How low can the energy of Al₁₃ go?

169 nonrelativistic electrons move in the continuum among 13 fixed point nuclei: 13 of charge 13. All Coulomb terms are included. E is the infimum of the ground-state energy, in hartrees, over all positions of the nuclei. Bound it by hand.

Final and intermediate bounds are rounded outwards (lower ones down, upper ones up), with the constant K rounded down. Gaps come from the printed bounds.

1. The united atom. Drop every repulsion, and give a nucleus of charge Z the share Z/169 of the kinetic energy. The Hamiltonian becomes an average of bare atoms of charge 169, whose shells fill as 2, 8, 18, 32, 50, 59:
E ≥ −(28561/2)·(2 + 8/4 + 18/9 + 32/16 + 50/25 + 59/36) ≥ −166210.

2. The nearest nucleus. By Baxter's inequality the whole potential energy is at least −Σ 27/dᵢ, where dᵢ is electron i's distance from the nearest nucleus. The kinetic energy at density ρ is at least K∫ρ^(5/3) (Lieb–Thirring), with K = 2.23 (Frank, Hundertmark, Jex and Nam), and Kρ^(5/3) − Wρ ≥ −cW₊^(5/2) with c = 0.4(0.6/K)^(3/2). Here c ≤ 0.0559. For W = 27/d − 27/0.4, ∫W₊^(5/2) ≤ 13·(5π²/4)·27^(5/2)·√0.4 ≤ 384300, so
E ≥ −0.0559·384300 − 169·27/0.4 ≥ −32890.

3. Teller's theorem. By Lieb and Oxford, Σ 1/rᵢⱼ averages at least the Hartree energy D less 1.68∫ρ^(4/3). Since 1.68ρ^(4/3) ≤ 0.2ρ^(5/3) + 0.84²ρ/0.2, that costs 0.84²·169/0.2 ≤ 596.3 and leaves K = 2.03, with c ≤ 0.0643. What remains is a Thomas–Fermi functional, in which atoms never bind, so each nucleus can be treated alone. The tangent to D at a cloud that screens Z/r to W = Z/(r(1 + ar)²) costs 0.4Z²a, and ∫W^(5/2) = (35π²/32)Z^(5/2)/√a.
Al, with a = 2.1: 0.4·13²·2.1 + 0.0643·(35π²/32)·13^(5/2)/√2.1 ≤ 433.9
So E ≥ −13·433.9 − 596.3 = −6237.

4. Separate atoms as the trial state. For this bound, take the filling 1s² 2p⁶ 2s² 3d³, which needn't be the atom's own. Average over determinants and drop exchange. By Newton's theorem each pair repels by at most ⟨1/r⟩ of its later member, so each subshell sees a point charge Z* and can be hydrogenic. Within a nodeless one there is a further factor 1 − C(4n, 2n)/16ⁿ, at most 5/8 for 1s, 0.73 for 2p and 0.78 for 3d. Some combination of hydrogenic 1s and 2s is orthogonal to the 1s already chosen, and serves as 2s with energy at most −Z*²/8.
Al 1s²: Z* = 13 − 5/16 = 12.6875, energy −2·12.6875²/2 ≤ −160.9
Al 2p⁶: Z* = 13 − 2 − 2.5·0.73 = 9.175, energy −6·9.175²/8 ≤ −63.1
Al 2s²: Z* = 13 − 8 − 0.5 = 4.5, energy −2·4.5²/8 ≤ −5.0
Al 3d³: Z* = 13 − 10 − 0.78 = 2.22, energy −3·2.22²/18 ≤ −0.82
Adding the atoms, E ≤ −13·229.82 ≤ −2987.

Result: −6237 ≤ E ≤ −2987. Relative to the trial state's total binding, 2987, the gaps are 5464% (united atom), 1001% (Baxter and Lieb–Thirring) and 109% (Teller).